Choosing operators to bound an observable: 7 electrons in 6 orbitals of HS···H···AlH₂ with H1 2.03 Å from S and 1.60 Å from Al

The reacting complex HS···H···AlH₂, with H1 2.03 Å from S and 1.60 Å from Al, in a straight line. It lies in the xy plane. Bond lengths in Å: S–H3 1.33. We keep 7 electrons in 6 atom-centred combinations of ROHF/6-31G* orbitals of the doublet, and freeze the other 26. They are 1 = sp(S→H3), 2 = s(H3), 3 = s(H1), 4 = sp(Al→H1), 5 = pz(S), 6 = p(S).

Let a_p and b_p remove an up and a down electron from orbital p, and E_pq = a_p†a_q + b_p†b_q. Then H = Σ h_pq E_pq + ½ Σ (pq|rs) (E_pq E_rs − δ_qr E_ps) is defined by these rounded integrals, with h_pq = h_qp and (pq|rs) = (qp|rs) = (rs|pq). Any others are set to zero. That can drop small repulsion integrals, apart from their mean field, which we add to h. With that and the rounding, this H is only a model of the active space. Energies are in millihartree.
h11 = −2717, h22 = −2317, h33 = −2112, h44 = −1370, h55 = −2443, h66 = −2516, h12 = −389, h13 = −13, h14 = −19, h16 = −53, h23 = 3, h24 = −16, h26 = −11, h34 = −319, h36 = −104, h46 = −15
(11|11) = 603, (11|22) = 431, (11|33) = 247, (11|44) = 164, (11|55) = 455, (11|66) = 469, (22|22) = 796, (22|33) = 206, (22|44) = 150, (22|55) = 316, (22|66) = 322, (33|33) = 799, (33|44) = 364, (33|55) = 240, (33|66) = 275, (44|44) = 381, (44|55) = 162, (44|66) = 172, (55|55) = 461, (55|66) = 421, (66|66) = 485
(12|12) = 16, (15|15) = 43, (16|16) = 45, (25|25) = 3, (26|26) = 3, (34|34) = 15, (36|36) = 5, (56|56) = 27
(11|12) = 27, (11|13) = −5, (11|14) = 5, (11|16) = 5, (11|34) = 6, (11|36) = −5, (11|46) = 4, (22|12) = 32, (22|13) = −3, (22|14) = 5, (22|16) = 3, (22|34) = 6, (22|36) = −2, (22|46) = 3, (33|16) = 22, (33|24) = −2, (33|26) = 5, (33|34) = 6, (33|36) = 7, (44|16) = 9, (44|24) = −4, (44|26) = 3, (44|34) = 23, (44|46) = −4, (55|12) = 2, (55|13) = −2, (55|14) = 2, (55|16) = 2, (55|34) = 6, (55|36) = −3, (55|46) = 4, (66|14) = 3, (66|16) = 3, (66|34) = 6, (66|46) = 4
(13|16) = −2, (15|45) = 2, (15|56) = 2, (16|36) = 5, (16|46) = 3

E₀ is the lowest energy of this finite-basis H for 7 electrons with total spin 1/2. ⟨H⟩ is linear in the moments γ_pq = ⟨E_pq⟩ and Γ(pq|rs) = ⟨E_pq E_rs⟩ − δ_qr γ_ps, the spin-free one- and two-electron reduced density matrices (RDMs). As H is real, we can take the state to be real, with γ_pq = γ_qp and Γ(pq|rs) = Γ(rs|pq) = Γ(qp|sr). Minimizing ⟨H⟩ over all values of the moments that meet a chosen set of necessary conditions is a semidefinite program, and gives a lower bound (the variational 2-RDM method, or bootstrap).

Our operators are the excitations E_pq, the triplet excitations M_pq = √6 b_p†a_q, the singlet pairs S_pq = b_q a_p + b_p a_q, the triplet pairs T_pq = √6 a_q a_p, the hole pairs S† and T†, and c_p = √2 a_p and c†. The square roots only clear fractions. Averaging a state over all directions of its spin leaves γ and Γ unchanged, so we always do so, for trial states too. Then γ and Γ determine the averages of our operators' products. Normal ordering gives
⟨S_pq†S_rs⟩ = Γ(pr|qs) + Γ(ps|qr)
For holes, add 2δ_pq w_rs + 2δ_rs w_pq − δ_ps w_rq − δ_rq w_ps to each Γ(pq|rs), where w = δ − γ.

The N-representability conditions that we impose are:
- Sum rules, two for the number of electrons and one for the total spin: Σ γ_pp = 7, Σ_r Γ(pq|rr) = 6γ_pq and Σ Γ(pq|qp) = −12.
- Box bounds: 0 ≤ γ_pp ≤ 2, 0 ≤ Γ(pp|qq) ≤ 4, and any other γ is within ±1 and Γ within ±2.
- ⟨A†A⟩ ≥ 0 for each single operator A above.
- The square O†O has ⟨O†O⟩ ≥ 0 for every real combination O of the operators in a chosen basis, so that their moment matrix ⟨A†B⟩ is positive semidefinite. It has a block for each type of operator, and the constant 1 counts as type E. Complete blocks give the P (S, T), Q (S†, T†) and G (E, M) conditions.

This H is small enough to diagonalize, so we do that first. To make a trial state, we take the main kets of the exact lowest state, and optimize and round their amplitudes. This trial state, which we don't normalize, gives an upper bound. In its kets, pq creates the singlet pair a_p†b_q† + a_q†b_p†, pp creates a_p†b_p†, and a lone p creates a_p†.
ψ = 50|12 33 55 6⟩ + 45|12 34 55 6⟩ + 43|11 33 55 6⟩ + 39|11 34 55 6⟩ + 37|22 33 55 6⟩ + 32|22 34 55 6⟩ + 30|12 44 55 6⟩ + 27|11 44 55 6⟩ + 21|22 44 55 6⟩ − 19|12 55 66 3⟩ − 16|11 55 66 3⟩ − 16|22 55 66 3⟩ − 15|12 55 66 4⟩ − 13|11 55 66 4⟩ − 12|22 55 66 4⟩ − 8|11 33 55 4⟩ − 8|12 33 55 4⟩ + 6|11 44 55 3⟩ − 5|11 36 55 4⟩ − 5|12 36 55 4⟩ + 5|12 44 55 3⟩ − 5|22 33 55 4⟩ − 4|22 36 55 4⟩ + 4|22 44 55 3⟩ + 3|16 33 55 2⟩ + 3|16 34 55 2⟩ + 2|16 44 55 2⟩ − |11 22 34 6⟩
Its energy is U ≈ −10625.396, and its correlation energy, counted from the determinant of its most occupied natural orbitals, is 24. The orbitals hold 1.07, 0.93, 1.16, 0.77, 2.00 and 1.06 electrons, each rounded separately. By the gap we mean U minus the lower bound, and by a gain or loss a rise or fall of the lower bound. We also solve with complete blocks beforehand, and use that bound and E₀ to judge our progress and decide when to stop.

We want to bound X = γ44 in the lowest state with this number and spin. It is the number of electrons in orbital 4, and is 0.774 in ψ. That lowest state has ⟨H⟩ ≤ U, so we add that to the conditions, and find the least and the greatest X that they allow. We start from 73 operators, and drop 14 that add little to the energy's bound. That gives this basis:
Block E: all but E55
Block M: all but M14, M15, M23, M24, M35, M41, M42, M45, M53, M54, M55, M56 and M65

We first find the interval that complete blocks allow, so that we can stop if ours gets nearly as narrow. At each step we look for single operators or groups of up to three that would rule out the solution at either end, and shortlist them by cheap estimates that use ψ. We try each candidate by solving for both ends again, and keep the one that narrows the interval most per operator. Those that we show or work through are picked afterwards: the winner, the best for each end and for the energy, and a sample that favours the better ones. We give each with the lowest eigenvalue that its block would have at each end's solution, and with what it would gain for the energy's own lower bound. The ends are rounded outwards, and their rises and falls follow from the rounded ends. Choices are made before rounding, and ties or very near ties are broken arbitrarily. Gains, losses and computed bounds follow from the rounded gaps, so a very small gain or loss shows as zero. Moments, matrix entries, weights and other diagnostics are each rounded from unrounded values, so they can disagree in the last digits, or show as zero when small. Numbers are computed in floating point unless they are called proved. Proved bounds are also rounded outwards, and the proof rounds U up. By the minimizer we mean the optimal moments, taken near their analytic centre if they aren't unique.

Step 1. Now 0.547 ≤ X ≤ 1.018, and the gap is 19.72. We try 19 candidates, and show 8.
The solution with the greatest X has γ66 = 1.32 (1.06 in ψ). For A = S66†, B = S36† and C = S33†,
⟨A†A⟩ = 4 − 4γ66 + 2Γ(66|66) = 0
⟨A†B⟩ = −2γ36 + 2Γ(36|66) = −0.23, ⟨B†B⟩ = 2 − γ33 − γ66 + Γ(33|66) + Γ(36|63) = 0.43
⟨A†C⟩ = 2Γ(36|36) = −0.14, ⟨B†C⟩ = −2γ36 + 2Γ(33|36) = −0.27, ⟨C†C⟩ = 4 − 4γ33 + 2Γ(33|33) = 0.83
So O = A + 0.5B + 0.3C has ⟨O†O⟩ = −0.21, against 0.029 in ψ.
add | eigenvalue at the least X | at the greatest | rise of the least X | fall of the greatest | gain for the energy
M14 | −0.016 | −0.016 | 0.001 | 0.001 | 0.04
M35 | −0.00089 | −0.00076 | 0.001 | 0.000 | 0.01
M42 | −0.012 | −0.017 | 0.001 | 0.001 | 0.09
M53 | −0.0010 | −0.0011 | 0.001 | 0.001 | 0.01
M65 | −0.00054 | −0.000011 | 0.000 | 0.000 | 0.00
S11†, S55†, S66† | −0.50 | −0.87 | 0.051 | 0.071 | 7.89
S33†, S36†, S66† | −0.18 | −0.16 | 0.021 | 0.006 | 1.95
S55†, S66† | −0.43 | −0.83 | 0.028 | 0.062 | 5.81
We keep S55† and S66†.

Step 2. Now 0.575 ≤ X ≤ 0.956, and the gap is 13.91. We try 22 candidates, and show 9.
The solution with the greatest X has Γ(55|55) = 1.913 (2.00 in ψ), Γ(25|25) = −0.090 (−0.01 in ψ; coefficient 3 in ⟨H⟩, counting every term with this moment), γ22 = 0.93, γ55 = 1.956 and Γ(22|22) = 0.32. For O = S55† + 0.2 S22†,
⟨O†O⟩ = [4 − 4γ55 + 2Γ(55|55)] + 0.04[4 − 4γ22 + 2Γ(22|22)] + 0.8Γ(25|25) = 0.002 + 0.037 − 0.072 = −0.033, against 0.034 in ψ.
add | at the least | at the greatest | rise | fall | energy
M41 | −0.023 | −0.012 | 0.001 | 0.000 | 0.06
M55 | −0.010 | −0.031 | 0.001 | 0.001 | 0.18
S11† | −0.093 | −0.076 | 0.023 | 0.009 | 2.08
S11†, S12† | −0.19 | −0.19 | 0.026 | 0.019 | 2.82
S12† | −0.028 | −0.015 | 0.009 | 0.002 | 0.63
S22† | −0.082 | −0.055 | 0.022 | 0.007 | 1.82
S34† | −0.010 | −0.0016 | 0.002 | 0.000 | 0.10
S44† | −0.019 | −0.043 | 0.004 | 0.001 | 0.70
S46† | −0.015 | −0.028 | 0.004 | 0.000 | 0.52
We keep S11†, which puts a singlet pair into sp(S→H3).

Step 3. Now 0.598 ≤ X ≤ 0.947, and the gap is 11.83. We try 26 candidates, and show 8.
The solution with the greatest X has γ66 = 1.085 (1.061 in ψ), Γ(36|66) = 0.152 (0.21 in ψ; coefficient 0 in ⟨H⟩), γ33 = 1.01, γ36 = 0.290, Γ(33|66) = 1.06, Γ(36|63) = −0.41 and Γ(66|66) = 0.189. For O = S66† + 0.4 S36†,
⟨O†O⟩ = [4 − 4γ66 + 2Γ(66|66)] + 0.16[2 − γ33 − γ66 + Γ(33|66) + Γ(36|63)] + 0.8[2Γ(36|66) − 2γ36] = 0.038 + 0.089 − 0.221 = −0.094, against 0.0049 in ψ.
add | at the least | at the greatest | rise | fall | energy
M23 | −0.011 | −0.014 | 0.000 | 0.001 | 0.08
M54 | −0.015 | −0.0012 | 0.000 | 0.000 | 0.00
M55 | −0.026 | −0.046 | 0.003 | 0.006 | 0.59
S12† | −0.057 | −0.13 | 0.003 | 0.010 | 0.74
S23† | −0.011 | −0.0049 | 0.001 | 0.001 | 0.07
S33†, S34†, S44† | −0.21 | −0.22 | 0.031 | 0.020 | 3.41
S34†, S44† | −0.15 | −0.20 | 0.029 | 0.019 | 3.27
S36† | −0.093 | −0.11 | 0.021 | 0.010 | 2.60
We keep S36†, which puts a singlet pair into s(H1) and p(S).

Step 4. Now 0.619 ≤ X ≤ 0.937, and the gap is 9.23. We try 21 candidates, and show 9.
The solution with the greatest X has Γ(55|55) = 1.87 (2.00 in ψ). For A = S55†, B = S46†, C = S36† and D = S11†,
⟨A†A⟩ = 4 − 4γ55 + 2Γ(55|55) = 0.013
⟨A†B⟩ = 2Γ(45|65) = 0.022, ⟨B†B⟩ = 2 − γ44 − γ66 + Γ(44|66) + Γ(46|64) = 0.407
⟨A†C⟩ = 2Γ(35|65) = 0.017, ⟨B†C⟩ = −γ34 + Γ(34|66) + Γ(36|64) = −0.445, ⟨C†C⟩ = 2 − γ33 − γ66 + Γ(33|66) + Γ(36|63) = 0.54
⟨A†D⟩ = 2Γ(15|15) = −0.088, ⟨B†D⟩ = 2Γ(14|16) = 0.01, ⟨C†D⟩ = 2Γ(13|16) = 0.06, ⟨D†D⟩ = 4 − 4γ11 + 2Γ(11|11) = 0.65
So O = A − 0.6B − 0.5C + 0.2D has ⟨O†O⟩ = −0.039, against 0.033 in ψ.
add | at the least | at the greatest | rise | fall | energy
M55 | −0.037 | −0.053 | 0.004 | 0.007 | 0.61
S12†, S34†, S44† | −0.11 | −0.20 | 0.020 | 0.025 | 2.38
S26† | −0.0072 | −0.0025 | 0.001 | 0.000 | 0.08
S33† | −0.031 | −0.045 | 0.007 | 0.007 | 0.85
S33†, S34† | −0.080 | −0.12 | 0.009 | 0.013 | 1.16
S33†, S34†, S44† | −0.12 | −0.18 | 0.014 | 0.016 | 1.62
S34†, S44† | −0.091 | −0.16 | 0.014 | 0.016 | 1.57
S44† | −0.010 | −0.044 | 0.003 | 0.007 | 0.66
S46† | −0.020 | −0.024 | 0.001 | 0.000 | 0.10
We keep S12†, S34† and S44†.

Step 5. Now 0.639 ≤ X ≤ 0.912, and the gap is 6.85. We try 24 candidates, and show 10.
The solution with the greatest X has γ44 = 0.91 (0.77 in ψ) and Γ(45|54) = −0.90 (−0.77 in ψ; coefficient 0 in ⟨H⟩). For A = S56† and B = S45†,
⟨A†A⟩ = 2 − γ55 − γ66 + Γ(55|66) + Γ(56|65) = 0
⟨A†B⟩ = −γ46 + Γ(45|56) + Γ(46|55) = 0.036, ⟨B†B⟩ = 2 − γ44 − γ55 + Γ(44|55) + Γ(45|54) = 0.00
So O = A − 0.9B has ⟨O†O⟩ = −0.065, against 0.0001 in ψ.
add | at the least | at the greatest | rise | fall | energy
M14 | −0.021 | −0.016 | 0.000 | 0.001 | 0.04
M15 | −0.000057 | −0.0046 | 0.000 | 0.001 | 0.00
M23 | −0.017 | −0.017 | 0.001 | 0.001 | 0.11
M41 | −0.019 | −0.0095 | 0.002 | 0.001 | 0.14
M55 | −0.017 | −0.042 | 0.002 | 0.005 | 0.28
S34, S44 | −0.0060 | 0.0026 | 0.001 | 0.000 | 0.02
S16† | −0.012 | −0.013 | 0.001 | 0.002 | 0.17
S23† | −0.0076 | −0.0049 | 0.000 | 0.001 | 0.04
S35†, S45† | −0.011 | −0.031 | 0.001 | 0.002 | 0.09
S45†, S56† | −0.012 | −0.034 | 0.001 | 0.001 | 0.08
We keep M55, which flips the spin in pz(S).

Step 6. Now 0.641 ≤ X ≤ 0.907, and the gap is 6.57. We try 21 candidates, and show 9.
The solution with the least X has Γ(26|26) = −0.04 (0.00 in ψ; coefficient 3 in ⟨H⟩) and γ66 = 1.11 (1.06 in ψ). For A = S22†, B = S12† and C = S66†,
⟨A†A⟩ = 4 − 4γ22 + 2Γ(22|22) = 0.916
⟨A†B⟩ = −2γ12 + 2Γ(12|22) = −1.044, ⟨B†B⟩ = 2 − γ11 − γ22 + Γ(11|22) + Γ(12|21) = 1.190
⟨A†C⟩ = 2Γ(26|26) = −0.085, ⟨B†C⟩ = 2Γ(16|26) = 0.068, ⟨C†C⟩ = 4 − 4γ66 + 2Γ(66|66) = 0.031
So O = A + 0.8B + 0.7C has ⟨O†O⟩ = −0.020, against 0.035 in ψ.
add | at the least | at the greatest | rise | fall | energy
M14, M41, M42 | −0.032 | −0.027 | 0.003 | 0.002 | 0.28
M42 | −0.018 | −0.013 | 0.001 | 0.001 | 0.17
M41 | −0.019 | −0.012 | 0.002 | 0.001 | 0.16
M41, M42 | −0.028 | −0.024 | 0.002 | 0.002 | 0.24
S12, S22, S66 | −0.018 | −0.024 | 0.002 | 0.003 | 0.26
S16† | −0.0091 | −0.013 | 0.001 | 0.002 | 0.17
S16†, S26†, S33† | −0.041 | −0.037 | 0.004 | 0.003 | 0.41
S22† | −0.016 | −0.011 | 0.001 | 0.000 | 0.09
T35†, T56† | −0.0014 | −0.010 | 0.000 | 0.001 | 0.06
We keep M42, which moves an electron from s(H3) to sp(Al→H1) and flips its spin.

Step 7. Now 0.642 ≤ X ≤ 0.906, and the gap is 6.40. We try 21 candidates, and show 6.
The solution with the greatest X has Γ(55|55) = 1.96 (2.00 in ψ) and Γ(15|25) = 0.06 (0.01 in ψ; coefficient 0 in ⟨H⟩). For A = S55†, B = S12† and C = S16†,
⟨A†A⟩ = 4 − 4γ55 + 2Γ(55|55) = 0.0126
⟨A†B⟩ = 2Γ(15|25) = 0.120, ⟨B†B⟩ = 2 − γ11 − γ22 + Γ(11|22) + Γ(12|21) = 1.19
⟨A†C⟩ = 2Γ(15|65) = −0.048, ⟨B†C⟩ = −γ26 + Γ(11|26) + Γ(12|61) = 0.01, ⟨C†C⟩ = 2 − γ11 − γ66 + Γ(11|66) + Γ(16|61) = 0.36
So O = A − 0.1B + 0.1C has ⟨O†O⟩ = −0.0057, against 0.013 in ψ.
add | at the least | at the greatest | rise | fall | energy
M35 | −0.0021 | −0.0021 | 0.001 | 0.000 | 0.01
S12, S22, S66 | −0.018 | −0.023 | 0.003 | 0.003 | 0.25
S16† | −0.0081 | −0.012 | 0.002 | 0.002 | 0.16
S16†, S33† | −0.025 | −0.019 | 0.003 | 0.002 | 0.20
S22† | −0.016 | −0.010 | 0.003 | 0.001 | 0.14
S23† | −0.0045 | −0.0056 | 0.001 | 0.001 | 0.06
We keep S16†, which puts a singlet pair into sp(S→H3) and p(S).

Step 8. Now 0.644 ≤ X ≤ 0.904, and the gap is 6.24. We try 22 candidates, and show 8.
The solution with the greatest X has Γ(26|26) = −0.04 (0.00 in ψ; coefficient 3 in ⟨H⟩). For A = S22†, B = S12†, C = S66† and D = S36†,
⟨A†A⟩ = 4 − 4γ22 + 2Γ(22|22) = 0.947
⟨A†B⟩ = −2γ12 + 2Γ(12|22) = −1.0614, ⟨B†B⟩ = 2 − γ11 − γ22 + Γ(11|22) + Γ(12|21) = 1.191
⟨A†C⟩ = 2Γ(26|26) = −0.0749, ⟨B†C⟩ = 2Γ(16|26) = 0.0573, ⟨C†C⟩ = 4 − 4γ66 + 2Γ(66|66) = 0.063
⟨A†D⟩ = 2Γ(23|26) = 0.009, ⟨B†D⟩ = Γ(13|26) + Γ(16|23) = 0.029, ⟨C†D⟩ = −2γ36 + 2Γ(36|66) = −0.168, ⟨D†D⟩ = 2 − γ33 − γ66 + Γ(33|66) + Γ(36|63) = 0.55
So O = A + 0.8B + 0.8C + 0.2D has ⟨O†O⟩ = −0.014, against 0.015 in ψ.
add | at the least | at the greatest | rise | fall | energy
M14, M23, M41 | −0.015 | −0.023 | 0.001 | 0.001 | 0.15
M23 | −0.012 | −0.015 | 0.000 | 0.001 | 0.07
S33, S34, S46 | −0.0053 | −0.0075 | 0.003 | 0.003 | 0.29
S34, S44, S66 | −0.013 | −0.029 | 0.002 | 0.002 | 0.16
S13† | −0.0030 | −0.0013 | 0.000 | 0.000 | 0.02
S22† | −0.017 | −0.010 | 0.002 | 0.001 | 0.16
S24† | −0.0025 | −0.0011 | 0.000 | 0.000 | 0.02
S46† | −0.018 | −0.024 | 0.000 | 0.000 | 0.08
We keep S22†, which puts a singlet pair into s(H3).

Step 9. Now 0.646 ≤ X ≤ 0.903, and the gap is 6.08. We try 21 candidates, and show 8.
The solution with the least X has γ66 = 1.11 (1.06 in ψ) and Γ(36|66) = 0.27 (0.21 in ψ; coefficient 0 in ⟨H⟩). For A = S66†, B = S46†, C = S36† and D = S22†,
⟨A†A⟩ = 4 − 4γ66 + 2Γ(66|66) = 0.031
⟨A†B⟩ = −2γ46 + 2Γ(46|66) = 0.1262, ⟨B†B⟩ = 2 − γ44 − γ66 + Γ(44|66) + Γ(46|64) = 0.495
⟨A†C⟩ = −2γ36 + 2Γ(36|66) = −0.099, ⟨B†C⟩ = −γ34 + Γ(34|66) + Γ(36|64) = −0.443, ⟨C†C⟩ = 2 − γ33 − γ66 + Γ(33|66) + Γ(36|63) = 0.412
⟨A†D⟩ = 2Γ(26|26) = −0.070, ⟨B†D⟩ = 2Γ(24|26) = −0.006, ⟨C†D⟩ = 2Γ(23|26) = 0.00, ⟨D†D⟩ = 4 − 4γ22 + 2Γ(22|22) = 0.92
So O = A − 0.6B − 0.4C + 0.1D has ⟨O†O⟩ = −0.014, against 0.020 in ψ.
add | at the least | at the greatest | rise | fall | energy
M41 | −0.013 | −0.012 | 0.001 | 0.000 | 0.07
M23 | −0.0066 | −0.012 | 0.001 | 0.000 | 0.04
M35 | −0.0022 | −0.0015 | 0.000 | 0.000 | 0.00
M54 | −0.0036 | −0.00033 | 0.000 | 0.000 | 0.00
S12, S22, S66 | −0.014 | −0.021 | 0.002 | 0.002 | 0.20
S13† | −0.0039 | −0.0017 | 0.001 | 0.000 | 0.02
S23† | −0.0042 | −0.0035 | 0.001 | 0.000 | 0.04
S46† | −0.019 | −0.023 | 0.001 | 0.000 | 0.08
We keep M41, which moves an electron from sp(S→H3) to sp(Al→H1) and flips its spin.

Step 10. Now 0.647 ≤ X ≤ 0.903, and the gap is 6.01. We try 23 candidates, and show 10.
The solution with the greatest X has Γ(55|55) = 1.96 (2.00 in ψ). For A = S55†, B = S12† and C = S14†,
⟨A†A⟩ = 4 − 4γ55 + 2Γ(55|55) = 0.0122
⟨A†B⟩ = 2Γ(15|25) = 0.118, ⟨B†B⟩ = 2 − γ11 − γ22 + Γ(11|22) + Γ(12|21) = 1.19
⟨A†C⟩ = 2Γ(15|45) = −0.042, ⟨B†C⟩ = −γ24 + Γ(11|24) + Γ(12|41) = 0.01, ⟨C†C⟩ = 2 − γ11 − γ44 + Γ(11|44) + Γ(14|41) = 0.51
So O = A − 0.1B + 0.1C has ⟨O†O⟩ = −0.0030, against 0.015 in ψ.
add | at the least | at the greatest | rise | fall | energy
M23 | −0.0038 | −0.011 | 0.000 | 0.001 | 0.03
M56 | −0.00072 | −0.00084 | 0.000 | 0.001 | 0.00
S11, S12, S66 | −0.011 | −0.016 | 0.001 | 0.002 | 0.14
S33, S34, S46 | −0.0050 | −0.0077 | 0.003 | 0.004 | 0.26
S14† | −0.0049 | −0.0043 | 0.001 | 0.001 | 0.06
S26† | −0.0037 | −0.014 | 0.000 | 0.001 | 0.01
S33† | −0.016 | −0.014 | 0.001 | 0.001 | 0.03
S46† | −0.019 | −0.022 | 0.001 | 0.001 | 0.09
T34, T36 | −0.0031 | −0.0014 | 0.000 | 0.001 | 0.01
T35†, T56† | −0.0047 | −0.012 | 0.001 | 0.002 | 0.09
We keep S33, S34 and S46.

Step 11. Now 0.650 ≤ X ≤ 0.899, and the gap is 5.75. We try 20 candidates, and show 6.
The solution with the greatest X has Γ(26|26) = −0.032 (0.000 in ψ; coefficient 3 in ⟨H⟩) and Γ(16|26) = 0.030 (0.000 in ψ; coefficient 0 in ⟨H⟩). For A = S22, B = S12, C = S66 and D = S46,
⟨A†A⟩ = 2Γ(22|22) = 0.665
⟨A†B⟩ = 2Γ(12|22) = 0.886, ⟨B†B⟩ = Γ(11|22) + Γ(12|21) = 1.192
⟨A†C⟩ = 2Γ(26|26) = −0.065, ⟨B†C⟩ = 2Γ(16|26) = 0.060, ⟨C†C⟩ = 2Γ(66|66) = 0.29
⟨A†D⟩ = 2Γ(24|26) = −0.011, ⟨B†D⟩ = Γ(14|26) + Γ(16|24) = −0.021, ⟨C†D⟩ = 2Γ(46|66) = 0.24, ⟨D†D⟩ = Γ(44|66) + Γ(46|64) = 0.36
So O = A − 0.8B + 0.6C − 0.4D has ⟨O†O⟩ = −0.083, against 0.021 in ψ.
add | at the least | at the greatest | rise | fall | energy
M14 | −0.0062 | −0.0087 | 0.000 | 0.000 | 0.02
M14, M23 | −0.0076 | −0.014 | 0.000 | 0.000 | 0.04
M53 | −0.00017 | −0.0016 | 0.000 | 0.000 | 0.00
S11, S12, S66 | −0.034 | −0.037 | 0.002 | 0.002 | 0.21
S12, S22, S66 | −0.043 | −0.042 | 0.003 | 0.003 | 0.27
S33† | −0.015 | −0.014 | 0.001 | 0.000 | 0.06
We keep S12, S22 and S66.

Step 12. Now 0.653 ≤ X ≤ 0.896, and the gap is 5.48. We try 22 candidates, and show 7.
The solution with the greatest X has Γ(25|25) = −0.060 (−0.01 in ψ; coefficient 3 in ⟨H⟩), Γ(15|25) = 0.068 (0.01 in ψ; coefficient 0 in ⟨H⟩), Γ(11|22) = 0.597, Γ(12|21) = 0.591, Γ(12|22) = 0.4433, Γ(22|22) = 0.3345 and Γ(55|55) = 1.95. For O = S22 − 0.75 S12 + 0.06 S55,
⟨O†O⟩ = 2Γ(22|22) + 0.5625[Γ(11|22) + Γ(12|21)] + 0.0072Γ(55|55) − 3Γ(12|22) + 0.24Γ(25|25) − 0.18Γ(15|25) = 0.6690 + 0.6683 + 0.0140 − 1.3299 − 0.0144 − 0.0122 = −0.0052, against 0.013 in ψ.
add | at the least | at the greatest | rise | fall | energy
M14, M23, M24 | −0.0079 | −0.014 | 0.000 | 0.001 | 0.07
M23 | −0.0046 | −0.0082 | 0.000 | 0.000 | 0.03
M35 | −0.0045 | −0.0027 | 0.000 | 0.000 | 0.02
M45 | −0.0054 | −0.0028 | 0.000 | 0.000 | 0.02
S44 | −0.011 | −0.011 | 0.000 | 0.000 | 0.05
S55 | −0.0058 | −0.0080 | 0.002 | 0.004 | 0.27
S26†, S33† | −0.026 | −0.027 | 0.002 | 0.002 | 0.21
We keep S55, which takes a singlet pair from pz(S).

Step 13. Now 0.655 ≤ X ≤ 0.892, and the gap is 5.21. We try 24 candidates, and show 9.
The solution with the greatest X has Γ(55|55) = 1.96 (2.00 in ψ). For A = S55†, B = S12† and C = S13†,
⟨A†A⟩ = 4 − 4γ55 + 2Γ(55|55) = 0.0099
⟨A†B⟩ = 2Γ(15|25) = 0.105, ⟨B†B⟩ = 2 − γ11 − γ22 + Γ(11|22) + Γ(12|21) = 1.18
⟨A†C⟩ = 2Γ(15|35) = 0.053, ⟨B†C⟩ = −γ23 + Γ(11|23) + Γ(12|31) = 0.01, ⟨C†C⟩ = 2 − γ11 − γ33 + Γ(11|33) + Γ(13|31) = 0.44
So O = A − 0.1B − 0.1C has ⟨O†O⟩ = −0.0053, against 0.013 in ψ.
add | at the least | at the greatest | rise | fall | energy
M45, M54 | −0.0072 | −0.0024 | 0.000 | 0.000 | 0.01
M45, M54, M56 | −0.0080 | −0.0030 | 0.000 | 0.000 | 0.02
S11 | −0.011 | −0.010 | 0.001 | 0.000 | 0.04
S16 | −0.00049 | −0.00046 | 0.000 | 0.000 | 0.01
S44 | −0.013 | −0.016 | 0.001 | 0.001 | 0.07
S13† | −0.010 | −0.0094 | 0.001 | 0.001 | 0.08
S14† | −0.011 | −0.010 | 0.002 | 0.001 | 0.12
S26† | −0.011 | −0.021 | 0.001 | 0.001 | 0.09
S33† | −0.017 | −0.012 | 0.001 | 0.000 | 0.06
We keep S14†, which puts a singlet pair into sp(S→H3) and sp(Al→H1).

Step 14. Now 0.657 ≤ X ≤ 0.891, and the gap is 5.09. We try 23 candidates, and show 10.
The solution with the greatest X has Γ(34|44) = 0.40 (0.33 in ψ; coefficient 46 in ⟨H⟩). For A = S22, B = S44, C = S12 and D = S34,
⟨A†A⟩ = 2Γ(22|22) = 0.672
⟨A†B⟩ = 2Γ(24|24) = 0.021, ⟨B†B⟩ = 2Γ(44|44) = 0.591
⟨A†C⟩ = 2Γ(12|22) = 0.886, ⟨B†C⟩ = 2Γ(14|24) = −0.008, ⟨C†C⟩ = Γ(11|22) + Γ(12|21) = 1.184
⟨A†D⟩ = 2Γ(23|24) = −0.002, ⟨B†D⟩ = 2Γ(34|44) = 0.803, ⟨C†D⟩ = Γ(13|24) + Γ(14|23) = −0.001, ⟨D†D⟩ = Γ(33|44) + Γ(34|43) = 1.115
So O = A − B − 0.7C + 0.7D has ⟨O†O⟩ = −0.030, against 0.015 in ψ.
add | at the least | at the greatest | rise | fall | energy
M14, M23, M24 | −0.011 | −0.014 | 0.000 | 0.001 | 0.06
M23 | −0.0062 | −0.0070 | 0.000 | 0.000 | 0.01
M24 | −0.0055 | −0.0040 | 0.000 | 0.000 | 0.02
S44 | −0.010 | −0.018 | 0.000 | 0.001 | 0.08
S13† | −0.0044 | −0.016 | 0.000 | 0.001 | 0.02
S23† | −0.0077 | −0.0013 | 0.000 | 0.000 | 0.01
S26† | −0.0079 | −0.018 | 0.000 | 0.001 | 0.07
S26†, S33† | −0.026 | −0.029 | 0.001 | 0.002 | 0.15
S33† | −0.019 | −0.015 | 0.001 | 0.000 | 0.06
S46† | −0.0078 | −0.0048 | 0.000 | 0.000 | 0.02
We keep S26† and S33†.

We have added 22 operators. We stop here, because little is left to gain in this way. A greedy search for the energy's bound, in which we allow larger groups, would have added M42, M55, S11, S12, S22, S33, S44, S46, S55, S66, S11†, S12†, S13†, S16†, S26†, S33†, S34†, S36†, S46†, S55† and S66† instead. It takes one more step, which we undo because it gains less per operator than this search's threshold for a last step, about 1.2% of the gap. For X the threshold was 0.4% of the interval's width, so the comparison isn't on equal terms.
basis | least X | greatest X | energy's gap
chosen for X | 0.658 | 0.889 | 4.94
chosen for the energy | 0.658 | 0.891 | 4.96
complete | 0.666 | 0.881 | 4.27

For a proof, we bound H + fX from below with our basis, where 1/|f| is about the multiplier of the energy condition at each end. The certificates, rounded to rational numbers and verified in exact arithmetic, prove that in every state with this number and spin:
⟨H⟩ + 87X ≥ −10568.07, so ⟨H⟩ ≤ −10625.39 gives X ≥ 0.658.
⟨H⟩ − 85X ≥ −10700.92, so ⟨H⟩ ≤ −10625.39 gives X ≤ 0.889.
So we have proved 0.658 ≤ X ≤ 0.889 in the lowest state of this H with this number and spin. The exact state from our earlier diagonalization has X ≈ 0.773.